Which types of cubic operator raise the lower bound

Example 1: H₇⁻ on a triangular lattice with spacing 0.95 Å (singlet), in 6-311G

H₇⁻, on the sites (0,4), (1,2), (1,3), (1,4), (2,0), (2,1), (2,3) of a triangular lattice (axes at 60°) with spacing 0.95 Å. Its nuclei are fixed at these points, in Å:
H1 −0.72 1.174 0
H2 −0.396 −0.439 0
H3 −0.092 0.461 0
H4 0.211 1.361 0
H5 −0.073 −2.052 0
H6 0.231 −1.152 0
H7 0.839 0.648 0
We keep all 8 electrons in 21 localized RHF/6-311G orbitals. Filled in Hartree–Fock: 1 = σ(H1–H4), 2 = σ(H3–H2–H6), 3 = σ(H4–H7), 4 = σ(H5–H6). Empty: 5 = σ*(H1–H4–H7), 6 = σ*(H2–H3), 7 = σ*(H2–H6–H5). Outer (empty, and beyond the valence shells): 8–9 = s, s′ on H1; 10–11 = s, s′ on H2; 12–13 = s, s′ on H3; 14–15 = s, s′ on H4; 16–17 = s, s′ on H5; 18–19 = s, s′ on H6; 20–21 = s, s′ on H7.

H is the Hamiltonian in these orbitals, defined by its integrals rounded to doubles, and E₀ is its lowest singlet energy, in this finite basis and not the continuum. Energies are in millihartree, measured from the Hartree–Fock energy, rounded to −3.59057 hartree. Hartree–Fock means the solution that our iterations reach, which need not be the lowest. Bounds are proved, rounding errors included, and other numbers are only computed. The bounds are rounded outwards, and the windows between them come from the printed numbers, as do percentages. A solve can stop short of its optimum, usually by under 0.1 millihartree, so two solves of the same program can differ slightly.

A lower bound L comes from a semidefinite program that writes H − L as a sum of squares, plus terms that vanish at this electron number and spin. The P, Q and G conditions supply the squares O†O in which O is a sum of terms a_p a_q (P), of terms a†_p a†_q (Q), or of terms a†_p a_q and a constant (G). The T2′ condition supplies (C + u)†(C + u) + (C + v)(C + v)†, whose three-body parts cancel. Here C is a sum of cubic terms a†_p a_q a_r, and u and v are sums of single annihilators. We use the doublet part of T2′, in which C has spin ½ and is a sum of terms E_pq a_r, where E_pq = a†_p↑ a_q↑ + a†_p↓ a_q↓. The dual program minimizes the energy over one- and two-electron density matrices that give the vanishing terms a zero mean and no allowed square a negative one. No real state need have these relaxed density matrices. A square's mean is a quadratic form in its coefficients, so each condition says that this form's matrix has no negative eigenvalue. To write it, we normal-order the terms with respect to Hartree–Fock, and count distinct products of spin-orbital operators as orthonormal.

An upper bound comes from a trial state, for which we try two or more choices of orbitals and starting point, suggested by a rough solve with T2′, and keep the most promising. Apart from the bound, we compute the state's second-order perturbation correction, from a random sample of its terms if there are too many to sum.

A selected-CI trial state of about 500,000 determinants in natural orbitals gives E₀ ≤ −115.7, and second-order perturbation theory would lower its energy by 0.08. P, Q and G give E₀ ≥ −145.9, so the window between the bounds is 30.2 wide.

The whole T2′ matrix has rows for 21³ = 9261 index triples pqr. It gives E₀ ≥ −116.7, a window of 1.0. We now build it up by type, with u and v ranging over all orbitals. We sort the orbitals into classes: f = 1–4 (filled); e = 5–7 (empty valence); o = 8–21 (outer). A pattern such as o†fo stands for the terms a†_p a_q a_r with p in o, one of q and r in f and the other in o. Each round tries adding each of several patterns, and keeps the one that gains most per new triple. We stop after 11 rounds, or sooner if we have 94% of the whole matrix's gain or fewer than three candidates.

Before trying a change, we find the lowest and the fifth-lowest eigenvalue of the enlarged T2′ matrix at the present relaxed density matrices, in thousandths. A negative eigenvalue is a violation, and any above −0.05 is shown as 0.

We consider the patterns with a class for every index. A round's candidates are those that hold under 45% of all triples and would add something, counting as one any that would add the same triples. If that makes 20 or more, we cut them down to those that would add at least 10% to our triples, or at least 2% of all triples. If there are more than twelve candidates, we make a quick estimate of the lowest eigenvalue with each, and try the seven with the lowest ratio of that to (new triples)^0.6, and four others at random.

Round 1. We try 11 of the 18 candidates.
pattern | new triples | lowest eigenvalue | fifth
f†ff | 64 | −1.1 | 0
f†fe | 96 | −4.6 | −2.1
f†fo | 448 | −0.2 | 0
f†ee | 36 | −0.4 | 0
e†ff | 48 | −4.8 | 0
e†fe | 72 | −3.4 | −0.4
e†fo | 336 | 0 | 0
e†ee | 27 | 0 | 0
o†ff | 224 | 0 | 0
o†fo | 1568 | 0 | 0
o†eo | 1176 | 0 | 0
Gains (here and below, from the unrounded bounds), largest first: e†ff 0.98, f†fe 0.68, e†fe 0.21, f†ff 0.00, f†fo 0.00, f†ee 0.00, e†fo 0.00, e†ee 0.00, o†ff 0.00, o†fo 0.00, o†eo 0.00.
We add e†ff, which makes 48 triples and gives E₀ ≥ −144.9, a window of 29.2.

Round 2, with e†ff. We try 11 of the 17 candidates.
pattern | new triples | lowest eigenvalue | fifth
f†ff | 64 | −2.7 | 0
f†fe | 96 | −7.3 | −4.0
f†fo | 448 | −2.5 | −0.3
f†ee | 36 | 0 | 0
e†fe | 72 | −2.6 | −0.9
e†ee | 27 | −5.4 | 0
e†oo | 588 | −0.2 | 0
o†ff | 224 | −9.8 | −1.0
o†fe | 336 | −1.9 | 0
o†ee | 126 | −3.3 | 0
o†eo | 1176 | −5.4 | −0.1
Gains, largest first: o†ff 5.9, f†fe 3.5, o†eo 2.2, f†fo 0.96, o†ee 0.91, f†ff 0.88, e†ee 0.68, o†fe 0.49, e†fe 0.39, e†oo 0.03, f†ee 0.01.
We add f†fe, which makes 144 triples and gives E₀ ≥ −141.4, a window of 25.7.

Round 3, with e†ff and f†fe. We try 11 of the 16 candidates.
pattern | new triples | lowest eigenvalue | fifth
f†ff | 64 | −2.2 | −1.1
f†fo | 448 | −3.5 | −2.6
f†ee | 36 | −0.5 | −0.2
f†eo | 336 | −0.5 | −0.1
e†fe | 72 | −1.9 | −0.4
e†ee | 27 | −2.9 | −0.7
e†eo | 252 | −2.2 | −0.6
o†ff | 224 | −7.1 | −2.4
o†fo | 1568 | −1.6 | −0.8
o†ee | 126 | −2.3 | −1.1
o†eo | 1176 | −3.0 | −1.6
Gains, largest first: o†ff 5.6, o†eo 2.5, f†fo 2.4, o†fo 1.2, o†ee 1.1, f†ff 0.88, e†ee 0.74, e†fe 0.63, e†eo 0.59, f†ee 0.21, f†eo 0.15.
We add e†ee, which makes 171 triples and gives E₀ ≥ −140.7, a window of 25.0.

Round 4, with e†ff, f†fe and e†ee. We try 11 of the 15 candidates.
pattern | new triples | lowest eigenvalue | fifth
f†ff | 64 | −2.2 | −1.0
f†fo | 448 | −3.7 | −2.6
f†ee | 36 | −0.7 | −0.2
f†eo | 336 | −1.0 | −0.1
f†oo | 784 | −0.2 | 0
e†fe | 72 | −3.1 | −1.0
e†eo | 252 | −1.8 | −1.0
e†oo | 588 | −1.0 | −0.2
o†ff | 224 | −6.2 | −2.5
o†ee | 126 | −1.8 | −0.8
o†eo | 1176 | −2.8 | −1.8
Gains, largest first: o†ff 5.2, f†fo 2.4, o†eo 2.1, f†ff 0.92, o†ee 0.90, e†fe 0.75, e†eo 0.62, e†oo 0.32, f†ee 0.23, f†eo 0.21, f†oo 0.05.
We add o†ff, which makes 395 triples and gives E₀ ≥ −135.4, a window of 19.7.

Round 5, with e†ff, f†fe, e†ee and o†ff. We try 11 of the 14 candidates.
pattern | new triples | lowest eigenvalue | fifth
f†ff | 64 | −3.9 | −1.7
f†fo | 448 | −2.5 | −1.6
f†ee | 36 | −1.0 | −0.2
f†eo | 336 | −0.6 | −0.1
e†fe | 72 | −3.0 | −1.1
e†fo | 336 | −1.2 | −0.5
e†oo | 588 | −0.8 | −0.1
o†fe | 336 | −1.8 | −0.7
o†fo | 1568 | −1.6 | −1.1
o†ee | 126 | −1.1 | −0.6
o†eo | 1176 | −2.8 | −1.5
Gains, largest first: f†ff 2.3, o†fo 1.9, e†fe 1.7, o†eo 1.7, f†fo 1.6, o†fe 1.4, e†fo 0.88, o†ee 0.48, f†ee 0.27, e†oo 0.25, f†eo 0.17.
We add f†ff, which makes 459 triples and gives E₀ ≥ −133.2, a window of 17.5.

Round 6, with e†ff, f†fe, e†ee, o†ff and f†ff. We try 11 of the 13 candidates.
pattern | new triples | lowest eigenvalue | fifth
f†fo | 448 | −1.9 | −1.3
f†ee | 36 | −1.5 | −0.2
f†eo | 336 | −3.7 | −0.2
f†oo | 784 | −1.5 | −0.1
e†fe | 72 | −3.1 | −1.4
e†fo | 336 | −2.3 | −0.8
e†eo | 252 | −1.2 | −0.5
e†oo | 588 | −0.7 | −0.1
o†fe | 336 | −1.9 | −1.1
o†ee | 126 | −1.0 | −0.6
o†oo | 2744 | −1.0 | −0.4
Gains, largest first: e†fe 2.3, o†fe 1.9, f†fo 1.5, e†fo 1.5, f†eo 1.1, o†oo 0.92, e†eo 0.57, o†ee 0.53, f†ee 0.45, f†oo 0.32, e†oo 0.27.
We add e†fe, which makes 531 triples and gives E₀ ≥ −130.8, a window of 15.1.

Round 7, with e†ff, f†fe, e†ee, o†ff, f†ff and e†fe.
pattern | new triples | lowest eigenvalue | fifth
f†fo | 448 | −1.6 | −1.0
f†ee | 36 | −1.1 | −0.1
f†eo | 336 | −3.5 | −0.2
f†oo | 784 | −2.0 | −0.2
e†fo | 336 | −2.7 | −0.9
e†eo | 252 | −1.0 | −0.3
e†oo | 588 | −0.8 | −0.1
o†fe | 336 | −1.9 | −1.0
o†fo | 1568 | −3.2 | −1.5
o†ee | 126 | −0.9 | −0.5
o†eo | 1176 | −2.7 | −1.1
o†oo | 2744 | −1.0 | −0.5
Gains, largest first: o†fo 3.9, e†fo 2.0, o†fe 1.9, o†eo 1.9, f†eo 1.7, f†fo 1.3, o†oo 1.1, f†oo 0.78, e†eo 0.48, o†ee 0.43, f†ee 0.35, e†oo 0.22.
We add f†ee, which makes 567 triples and gives E₀ ≥ −130.5, a window of 14.8.

Round 8, with e†ff, f†fe, e†ee, o†ff, f†ff, e†fe and f†ee.
pattern | new triples | lowest eigenvalue | fifth
f†fo | 448 | −1.5 | −0.9
f†eo | 336 | −4.9 | −0.4
f†oo | 784 | −3.2 | −0.3
e†fo | 336 | −3.3 | −0.9
e†eo | 252 | −0.9 | −0.3
e†oo | 588 | −0.6 | −0.1
o†fe | 336 | −2.1 | −0.9
o†fo | 1568 | −4.2 | −1.7
o†ee | 126 | −0.8 | −0.5
o†eo | 1176 | −2.6 | −1.1
o†oo | 2744 | −1.1 | −0.6
Gains, largest first: o†fo 5.4, f†eo 3.0, e†fo 2.8, o†fe 2.1, o†eo 1.9, f†oo 1.6, f†fo 1.3, o†oo 1.2, e†eo 0.46, o†ee 0.41, e†oo 0.26.
We add f†eo, which makes 903 triples and gives E₀ ≥ −127.5, a window of 11.8.

Round 9, with e†ff, f†fe, e†ee, o†ff, f†ff, e†fe, f†ee and f†eo.
pattern | new triples | lowest eigenvalue | fifth
f†fo | 448 | −0.7 | −0.3
f†oo | 784 | −4.3 | −0.3
e†fo | 336 | −1.6 | −0.8
e†eo | 252 | −0.4 | −0.1
e†oo | 588 | −0.6 | −0.1
o†fe | 336 | −1.4 | −0.6
o†fo | 1568 | −3.7 | −1.7
o†ee | 126 | −0.5 | −0.2
o†eo | 1176 | −2.2 | −0.9
o†oo | 2744 | −1.0 | −0.5
Gains, largest first: o†fo 5.7, f†oo 3.6, o†fe 1.7, e†fo 1.6, o†eo 1.5, o†oo 1.3, f†fo 0.85, e†eo 0.42, e†oo 0.42, o†ee 0.26.
We add o†fe, which makes 1239 triples and gives E₀ ≥ −125.8, a window of 10.1.

Round 10, with e†ff, f†fe, e†ee, o†ff, f†ff, e†fe, f†ee, f†eo and o†fe.
pattern | new triples | lowest eigenvalue | fifth
f†fo | 448 | −0.6 | −0.3
f†oo | 784 | −4.3 | −0.3
e†fo | 336 | −1.5 | −0.9
e†eo | 252 | −0.4 | −0.1
e†oo | 588 | −0.3 | −0.1
o†fo | 1568 | −3.5 | −1.9
o†ee | 126 | −0.7 | −0.4
o†eo | 1176 | −2.1 | −0.9
o†oo | 2744 | −0.8 | −0.5
Gains, largest first: o†fo 5.4, f†oo 3.6, e†fo 1.7, o†eo 1.5, o†oo 1.1, f†fo 0.77, o†ee 0.37, e†eo 0.34, e†oo 0.31.
We add e†fo, which makes 1575 triples and gives E₀ ≥ −124.1, a window of 8.4.

Round 11, with e†ff, f†fe, e†ee, o†ff, f†ff, e†fe, f†ee, f†eo, o†fe and e†fo.
pattern | new triples | lowest eigenvalue | fifth
f†fo | 448 | −0.5 | −0.2
f†oo | 784 | −3.8 | −0.3
e†eo | 252 | −0.3 | −0.1
e†oo | 588 | −0.3 | −0.1
o†fo | 1568 | −3.5 | −2.1
o†ee | 126 | −0.6 | −0.2
o†eo | 1176 | −2.2 | −0.8
o†oo | 2744 | −0.6 | −0.4
Gains, largest first: o†fo 5.0, f†oo 3.0, o†eo 1.5, o†oo 1.0, f†fo 0.77, e†eo 0.31, e†oo 0.26, o†ee 0.25.
We add f†oo, which makes 2359 triples and gives E₀ ≥ −121.1, a window of 5.4.

So 25% of the triples gain 24.8 of the possible 29.2, or 85%.

Example 2: fulminic acid with its C–N–O angle at 180°, in 6-31G

The definitions and methods carry over from above, with every symbol now referring to this example.

Fulminic acid (CHNO, SMILES C#[N+][O-]), with its C–N–O angle set to 180°. Its nuclei are fixed at these points, in Å:
C −0.212 −1.147 0
N −0.003 −0.014 0
O 0.212 1.144 0
H −0.402 −2.172 0
We keep 16 electrons in 26 localized RHF/6-31G orbitals, and freeze 6 core electrons. Filled in Hartree–Fock: 1 = σ(C–N), 2 = π(C–N), 3 = πz(C–N), 4 = σ(C–H), 5 = σ(N–O), 6 = s(O), 7 = p(O), 8 = pz(O). Empty: 9 = σ*(C–N), 10 = π*(C–N–O), 11 = πz*(C–N–O), 12 = σ*(C–H), 13 = σ*(N–O). Outer (empty, and beyond the valence shells): 14–17 = s, px, py, pz on C; 18–21 = s, px, py, pz on N; 22–25 = s, px, py, pz on O; 26 = s on H.

Energies are in millihartree, measured from the Hartree–Fock energy, rounded to −167.53624 hartree.

A selected-CI trial state of about 500,000 determinants in localized orbitals gives E₀ ≤ −357.2, and second-order perturbation theory would lower its energy by 3.8. P, Q and G give E₀ ≥ −452.4, so the window between the bounds is 95.2 wide.

The whole T2′ matrix has rows for 26³ = 17576 index triples pqr. It gives E₀ ≥ −364.9, a window of 7.7. We now build it up by type, with u and v ranging over all orbitals. We sort the orbitals into classes: f = 1–8 (filled); e = 9–13 (empty valence); o = 14–26 (outer). Each round tries adding each of several patterns, and keeps the one that gains most.

We consider the patterns with a class for every index. If there are more than twelve candidates, we make a quick estimate of the lowest eigenvalue with each, and try the seven with the lowest estimates, and four others at random.

Round 1. We try 11 of the 18 candidates.
pattern | new triples | lowest eigenvalue | fifth
f†ff | 512 | −3.0 | −1.8
f†fe | 640 | −10.5 | −5.6
f†fo | 1664 | −1.3 | −0.8
f†ee | 200 | −4.0 | 0
f†eo | 1040 | 0 | 0
e†ff | 320 | −9.8 | −0.5
e†fe | 400 | −5.6 | −2.7
e†fo | 1040 | −0.4 | −0.2
e†eo | 650 | 0 | 0
o†fo | 2704 | −1.4 | −0.4
o†ee | 325 | 0 | 0
Gains (here and below, from the unrounded bounds), largest first: f†fe 4.1, e†ff 2.4, e†fe 1.3, f†ee 0.67, f†ff 0.30, o†fo 0.28, f†fo 0.14, f†eo 0.00, e†fo 0.00, e†eo 0.00, o†ee 0.00.
We add f†fe, which makes 640 triples and gives E₀ ≥ −448.3, a window of 91.1.

Round 2, with f†fe. We try 11 of the 17 candidates.
pattern | new triples | lowest eigenvalue | fifth
f†ff | 512 | −3.5 | −2.8
f†fo | 1664 | −4.2 | −2.8
f†ee | 200 | −4.9 | −1.4
f†eo | 1040 | −1.9 | −0.2
e†ff | 320 | −12.7 | −7.1
e†fe | 400 | −2.8 | −1.6
e†ee | 125 | −5.0 | −1.9
e†eo | 650 | −1.6 | −1.1
e†oo | 845 | −1.3 | −0.5
o†ff | 832 | −4.1 | −2.2
o†eo | 1690 | −3.2 | −2.5
Gains, largest first: e†ff 8.4, o†ff 5.9, f†fo 5.5, o†eo 4.3, e†ee 1.9, f†ff 1.7, e†fe 1.5, e†eo 1.4, f†ee 1.3, e†oo 1.1, f†eo 0.24.
We add e†ff, which makes 960 triples and gives E₀ ≥ −439.9, a window of 82.7.

Round 3, with f†fe and e†ff. We try 11 of the 16 candidates.
pattern | new triples | lowest eigenvalue | fifth
f†ff | 512 | −5.3 | −2.3
f†fo | 1664 | −3.3 | −2.3
f†ee | 200 | −3.1 | −0.5
f†eo | 1040 | −2.4 | −0.2
e†fe | 400 | −3.6 | −1.6
e†fo | 1040 | −1.8 | −1.1
e†eo | 650 | −2.0 | −1.3
o†ff | 832 | −6.8 | −4.4
o†fe | 1040 | −2.3 | −0.8
o†fo | 2704 | −3.0 | −1.3
o†eo | 1690 | −3.9 | −2.8
Gains, largest first: o†ff 16.3, f†fo 6.4, o†eo 6.3, f†ff 3.4, o†fo 2.7, e†fe 2.3, e†eo 2.0, o†fe 2.0, e†fo 1.5, f†ee 0.95, f†eo 0.52.
We add o†ff, which makes 1792 triples and gives E₀ ≥ −423.6, a window of 66.4.

Round 4, with f†fe, e†ff and o†ff. We try 11 of the 15 candidates.
pattern | new triples | lowest eigenvalue | fifth
f†ff | 512 | −6.3 | −2.4
f†fo | 1664 | −2.0 | −1.3
f†ee | 200 | −3.8 | −0.7
f†eo | 1040 | −0.9 | −0.1
e†fe | 400 | −3.9 | −2.2
e†ee | 125 | −1.7 | −1.1
e†eo | 650 | −1.7 | −1.1
e†oo | 845 | −0.6 | −0.3
o†fe | 1040 | −3.0 | −1.7
o†fo | 2704 | −3.1 | −1.6
o†eo | 1690 | −3.7 | −3.0
Gains, largest first: o†fe 7.3, f†ff 6.5, f†fo 6.1, o†eo 5.9, e†fe 5.5, o†fo 3.9, e†eo 2.7, e†ee 1.8, f†ee 1.6, e†oo 0.83, f†eo 0.46.
We add o†fe, which makes 2832 triples and gives E₀ ≥ −416.3, a window of 59.1.

Round 5, with f†fe, e†ff, o†ff and o†fe. We try 11 of the 14 candidates.
pattern | new triples | lowest eigenvalue | fifth
f†ff | 512 | −6.6 | −2.9
f†fo | 1664 | −1.9 | −1.2
f†ee | 200 | −4.0 | −1.2
f†eo | 1040 | −1.1 | −0.1
f†oo | 1352 | −1.8 | −0.1
e†fe | 400 | −3.9 | −2.0
e†ee | 125 | −1.8 | −1.0
e†oo | 845 | −0.6 | −0.3
o†fo | 2704 | −3.5 | −2.0
o†eo | 1690 | −3.4 | −2.7
o†oo | 2197 | −1.4 | −1.0
Gains, largest first: f†ff 7.6, f†fo 5.8, o†eo 5.6, e†fe 5.2, o†fo 5.2, f†ee 1.9, o†oo 1.9, e†ee 1.8, e†oo 0.77, f†eo 0.58, f†oo 0.31.
We add f†ff, which makes 3344 triples and gives E₀ ≥ −408.7, a window of 51.5.

Round 6, with f†fe, e†ff, o†ff, o†fe and f†ff. We try 11 of the 13 candidates.
pattern | new triples | lowest eigenvalue | fifth
f†fo | 1664 | −1.7 | −1.1
f†ee | 200 | −3.3 | −1.2
f†oo | 1352 | −1.8 | −0.3
e†fe | 400 | −4.1 | −3.2
e†fo | 1040 | −1.9 | −1.3
e†ee | 125 | −1.8 | −0.9
e†eo | 650 | −1.3 | −0.7
o†fo | 2704 | −3.5 | −2.3
o†ee | 325 | −1.7 | −1.0
o†eo | 1690 | −3.1 | −2.3
o†oo | 2197 | −1.3 | −0.9
Gains, largest first: o†fo 8.2, e†fe 8.1, o†eo 5.5, f†fo 4.9, e†fo 4.1, f†ee 3.6, e†eo 2.2, e†ee 2.1, o†oo 1.8, o†ee 1.7, f†oo 1.2.
We add o†fo, which makes 6048 triples and gives E₀ ≥ −400.5, a window of 43.3.

Round 7, with f†fe, e†ff, o†ff, o†fe, f†ff and o†fo.
pattern | new triples | lowest eigenvalue | fifth
f†fo | 1664 | −0.9 | −0.7
f†ee | 200 | −5.0 | −3.1
f†eo | 1040 | −1.0 | −0.5
f†oo | 1352 | −0.3 | −0.2
e†fe | 400 | −4.1 | −3.6
e†fo | 1040 | −1.3 | −1.0
e†ee | 125 | −1.8 | −0.9
e†eo | 650 | −1.0 | −0.4
e†oo | 845 | −0.4 | −0.1
o†ee | 325 | −1.7 | −1.0
o†eo | 1690 | −2.5 | −1.9
o†oo | 2197 | −0.8 | −0.5
Gains, largest first: e†fe 13.3, f†ee 10.6, o†eo 5.0, f†fo 4.1, e†fo 3.6, e†ee 2.4, f†eo 2.3, e†eo 2.1, o†ee 1.9, o†oo 1.2, f†oo 0.72, e†oo 0.58.
We add e†fe, which makes 6448 triples and gives E₀ ≥ −387.2, a window of 30.0.

Round 8, with f†fe, e†ff, o†ff, o†fe, f†ff, o†fo and e†fe.
pattern | new triples | lowest eigenvalue | fifth
f†fo | 1664 | −0.7 | −0.5
f†ee | 200 | −3.6 | −1.5
f†eo | 1040 | −1.4 | −0.5
f†oo | 1352 | −0.5 | −0.2
e†fo | 1040 | −1.3 | −1.0
e†ee | 125 | −1.5 | −0.4
e†eo | 650 | −0.9 | −0.4
e†oo | 845 | −0.2 | −0.1
o†ee | 325 | −1.7 | −0.9
o†eo | 1690 | −2.6 | −1.2
o†oo | 2197 | −0.9 | −0.6
Gains, largest first: f†ee 5.2, e†fo 4.8, f†eo 4.2, o†eo 3.5, f†fo 3.4, e†eo 1.7, o†ee 1.7, e†ee 1.5, o†oo 1.3, f†oo 1.2, e†oo 0.61.
We add f†ee, which makes 6648 triples and gives E₀ ≥ −382.1, a window of 24.9.

Round 9, with f†fe, e†ff, o†ff, o†fe, f†ff, o†fo, e†fe and f†ee.
pattern | new triples | lowest eigenvalue | fifth
f†fo | 1664 | −0.5 | −0.2
f†eo | 1040 | −2.4 | −1.3
f†oo | 1352 | −0.7 | −0.4
e†fo | 1040 | −1.6 | −1.1
e†ee | 125 | −1.9 | −0.3
e†eo | 650 | −0.5 | −0.2
e†oo | 845 | −0.3 | −0.1
o†ee | 325 | −1.3 | −0.7
o†eo | 1690 | −1.5 | −0.7
o†oo | 2197 | −1.0 | −0.6
Gains, largest first: f†eo 6.5, e†fo 5.8, f†fo 2.5, o†eo 2.4, o†ee 1.8, o†oo 1.6, f†oo 1.4, e†ee 1.2, e†eo 1.2, e†oo 0.57.
We add f†eo, which makes 7688 triples and gives E₀ ≥ −375.5, a window of 18.3.

Round 10, with f†fe, e†ff, o†ff, o†fe, f†ff, o†fo, e†fe, f†ee and f†eo.
pattern | new triples | lowest eigenvalue | fifth
f†fo | 1664 | −0.3 | −0.2
f†oo | 1352 | −0.9 | −0.6
e†fo | 1040 | −1.0 | −0.9
e†ee | 125 | −2.1 | −0.4
e†eo | 650 | −0.3 | −0.2
e†oo | 845 | −0.3 | 0
o†ee | 325 | −1.2 | −0.8
o†eo | 1690 | −0.9 | −0.5
o†oo | 2197 | −0.7 | −0.4
Gains, largest first: e†fo 3.1, f†oo 2.3, o†eo 2.2, o†ee 1.9, f†fo 1.6, e†ee 1.3, e†eo 1.1, o†oo 1.1, e†oo 0.53.
We add e†fo, which makes 8728 triples and gives E₀ ≥ −372.5, a window of 15.3.

Round 11, with f†fe, e†ff, o†ff, o†fe, f†ff, o†fo, e†fe, f†ee, f†eo and e†fo.
pattern | new triples | lowest eigenvalue | fifth
f†fo | 1664 | −0.2 | −0.2
f†oo | 1352 | −0.6 | −0.5
e†ee | 125 | −1.9 | −0.2
e†eo | 650 | −0.2 | −0.1
e†oo | 845 | −0.3 | 0
o†ee | 325 | −0.9 | −0.7
o†eo | 1690 | −0.7 | −0.3
o†oo | 2197 | −0.4 | −0.3
Gains, largest first: f†oo 1.8, o†eo 1.6, f†fo 1.3, o†ee 1.3, e†ee 1.1, e†eo 0.90, o†oo 0.83, e†oo 0.40.
We add f†oo, which makes 10080 triples and gives E₀ ≥ −370.7, a window of 13.5.

So 57% of the triples gain 81.7 of the possible 87.5, or 93%.